Building the Kantorovich potential of four electrons on 8 sites of a square lattice

A finite lattice model has four electrons, at most one per site. The sites are A (1,0), B (0,1), C (2,1), D (3,1), E (0,2), F (1,2), G (2,2), H (2,3):

    A
  B   C D
  E F G
      H

The screened pair energy 100 exp(−r/3)/r is rounded to w = 72, 44, 26, 21, 14, 12, 11 at squared distances r² = 1, 2, 4, 5, 8, 9, 10. The mean occupations are ρ = A 0.8, B 0.5, C 0.6, D 0.65, E 0.35, F 0.4, G 0.4, H 0.3. A plan is a mixture of configurations (lists of occupied sites) with these means, and V is the least mean repulsion of any plan. No quantum state with these occupations has less.

The pair energies are
   B  C  D  E  F  G  H
A 44 44 21 21 26 21 11
B    26 12 72 44 21 14
C       72 21 44 72 26
D          11 21 44 21
E             72 26 21
F                72 44
G                   72

Given any potential u on the sites, call a configuration's repulsion minus its sum of u its net energy. If c is the lowest of the 70 net energies, averaging gives V ≥ c + Σ u_i ρ_i. Start from the Fermi–Amaldi potential, 3/4 of Σ_{j≠i} w_ij ρ_j, rounded: u = A 69, B 86, C 117, D 77, E 89, F 113, G 119, H 74. The lowest is ADEG, with c = 144 − 69 − 77 − 89 − 119 = −210, so V ≥ −210 + 364.6 = 154.6.

If every lowest configuration has at most k electrons in a set S, but ρ(S) > k, raising u on S by δ gains δ(ρ(S) − k), until a fuller configuration ties. Each step scans many sets for an S with a large gain. It lists the configurations that are lowest, then one that ties with them soonest and its present net energy.
1. S = ABCDF has ρ = 2.95 but gets 2 from ADEG. BDFH has 3 there, at 156 − 86 − 77 − 113 − 74 = −194, so δ = 16. Now u = (85, 102, 133, 93, 89, 129, 119, 74), c = −242, V ≥ 169.8.
2. S = ACFG has ρ = 2.2 but gets at most 2 from ADEG, BDFH. ACFH has 3 there, at 195 − 85 − 133 − 129 − 74 = −226, so δ = 16. Now u = (101, 102, 149, 93, 89, 145, 135, 74), c = −274, V ≥ 173.
3. S = ABCG has ρ = 2.3 but gets 2 from ACFH, ADEG. ABCF has 3 there, at 228 − 101 − 102 − 149 − 145 = −269, so δ = 5. Now u = (106, 107, 154, 93, 89, 145, 140, 74), c = −284, V ≥ 174.5.
4. S = CD has ρ = 1.25 but gets 1 from ABCF, ACEG, ACFH, ADEG. BCDF has 2 there, at 219 − 107 − 154 − 93 − 145 = −280, so δ = 4. Now u = (106, 107, 158, 97, 89, 145, 140, 74), c = −288, V ≥ 175.5.
5. S = ABCDEH has ρ = 3.2 but gets 3 from ABCF, ACEG, ACFH, ADEG, BCDF. ACEH has 4 there, at 144 − 106 − 158 − 89 − 74 = −283, so δ = 5. Now u = (111, 112, 163, 102, 94, 145, 140, 79), c = −303, V ≥ 176.5.
6. S = ACD has ρ = 2.05 but gets 2 from ABCF, ACEG, ACEH, ACFH, ADEG, BCDF. ACDF has 3 there, at 228 − 111 − 163 − 102 − 145 = −293, so δ = 10. Now u = (121, 112, 173, 112, 94, 145, 140, 79), c = −323, V ≥ 177.
7. S = ABDH has ρ = 2.25 but gets at most 2 from ABCF, ACDF, ACEG, ACEH, ACFH, ADEG, BCDF. ABDF has 3 there, at 168 − 121 − 112 − 112 − 145 = −322, so δ = 1. Now u = (122, 113, 173, 113, 94, 145, 140, 80), c = −325, V ≥ 177.25.

The lowest configurations can now be mixed into ρ, and such a plan attains the bound:
probability | configuration | repulsion | sum of u
0.25 | ABDG | 44 + 21 + 21 + 12 + 21 + 44 = 163 | 488
0.2 | ACEH | 44 + 21 + 11 + 21 + 26 + 21 = 144 | 469
0.2 | BCDF | 26 + 12 + 44 + 72 + 44 + 21 = 219 | 544
0.15 | ADEG | 21 + 21 + 21 + 11 + 44 + 26 = 144 | 469
0.1 | ACFH | 44 + 26 + 11 + 44 + 26 + 44 = 195 | 520
0.05 | ABCF | 44 + 44 + 26 + 26 + 44 + 44 = 228 | 553
0.05 | ACDF | 44 + 21 + 26 + 72 + 44 + 21 = 228 | 553
Hence V = 0.25·163 + 0.2·144 + 0.2·219 + 0.15·144 + 0.1·195 + 0.05·228 + 0.05·228 = 177.25, which is 65.22 below the mean field, Σ_{i<j} w_ij ρ_i ρ_j ≈ 242.47. Relative to that 65.22, the gap was 35% initially, 6.5% after step 2, 2.7% after step 4 and 0.38% after step 6.